Ground state of 12 particles with the Yukawa repulsion exp(−r)/r on a spherical cap

12 identical classical particles lie on the part z ≥ 1/2 of the sphere ρ² + z² = 1 (ρ is the distance from the z axis). Each of the 66 pairs adds v = exp(−r)/r, with r the straight-line distance. Enclose the lowest energy E₀ over all configurations.

Bounds, including the cost of any other n, are rounded outwards (lower ones down, upper ones up). Gaps come from the printed bounds, and shares of the gap are rounded so that they add up.

The tangent in r² at r = 1.28 gives v ≥ 0.46484 − 0.15114r² (rounded outwards). All points lie in a ball of squared radius 0.75, so Σ_pairs r² ≤ 108, and E₀ ≥ 14.3. A regular 12-gon at ρ = 0.86 has the distances 0.445, 0.86, 1.216, 1.49, 1.661, 1.72. Unrounded, they give v = 1.44, 0.492, 0.244, 0.151, 0.114, 0.104, so E₀ ≤ 29.92.

The best of 600 numerical descents (point group C2v), with its particles grouped by place on the meridian, and with distances and energies from the unrounded positions:
particles | ρ | z | azimuths φ (°) | nearest r | Σv within
2 | 0.314 | 0.949 | 125 305 | 0.628 | 0.84927
10 | 0.866 | 0.5 | 0 35 71 107 144 180 215 251 287 324 | 0.53 to 0.54 | 17.93251
Pairs between rows add 7.98953. The total, verified and rounded up, gives E₀ ≤ 26.7714.

Let K(x, x′) = Σ_m K_m(s, s′) cos m(φ − φ′), s being the place on the meridian. If each K_m is a positive semidefinite form in a few functions of s, then Σ_ij K, with i = j included, is a sum of squares. Subtracting it and sharing the one-body terms among the pairs gives E₀ ≥ 66 min [v − 2K(x, x′) + W(x) + W(x′)] with W = −K(x, x)/11. With functions adapted to the trial configuration above, a semidefinite program picks K at sampled positions, and the minimum is then bounded rigorously on small cells that cover all positions. Its dual, the relaxed optimum, is a pair distribution that no configuration need have. The table gives its (uncertified) particle count and mean z in zones cut midway between the rows above, omitting zones with under 0.01 and merging neighbours whose means nearly coincide. Gaps are relative to 12a|v′(a)| = 20.3, with a = 0.532 the median nearest distance.
functions for m = 0, 1, … | relaxed optimum | lower bound | gap | seconds
3 2 1 | 12 at 0.5 | 19.83 | 34% | 6.5
4 2 2 1 1 | 1.01 at 1, 10.99 at 0.5 | 24.95 | 9.0% | 5.3
5 3 3 2 2 1 1 1 | 2.12 at 0.94, 9.88 at 0.5 | 26.6825 | 0.44% | 5.8
7 5 5 4 3 3 2 2 1 1 1 | 2.21 at 0.94, 9.79 at 0.5 | 26.7504 | 0.10% | 8.6
9 7 7 6 5 5 4 4 3 3 2 2 2 1 1 1 | 2.18 at 0.94, 9.82 at 0.5 | 26.7555 | 0.078% | 7.9

A harmonic costs nothing on a thin ring where its own sum vanishes. On the trial's largest row, the unrounded angles give Σ_ij cos m(φ − φ′) = 0, 0.02, 0, 0.0004, 0, 0.001, 0, 0.24, 0, 99.25, 0, 0.54, 0, 0.002 for m = 1 to 14. Of the best kernel's gap of 0.0159 (with shares from unrounded values), 41% is the trial's Σ_ij K, led by m = 0 (13%), m = 6 (11%), m = 2 (11%) and m = 8 (3%). Passing from sampled positions to whole cells loses 13%, and the rest is pairs above the minimum.

The number n of particles with z > cos(7π/32) ≈ 0.773 is 2 in the trial and 2.18 in the best kernel's relaxed optimum. Once n is fixed, pairs with two, one or no particles there can have separate minima. For n = 2 a new kernel gives 1 × 0.1369327 + 20 × 0.4141237 + 45 × 0.4076961 ≥ 26.7657. One more kernel is made for n = 0 to 1 together and one for n = 3 to 12 together (30 s in all), and each n takes the best bound from any kernel, the earlier ones included:
n | E, at least
0 | 28.2995
1 | 27.3491
2 | 26.7657
3 | 26.9340
4 | 27.3646
5 to 12 | 27.8214
Every ground state thus has n = 2, and any other n costs at least 0.16 more. In all, 26.7657 ≤ E₀ ≤ 26.7714, a gap of 0.028% against the tangent's 61%.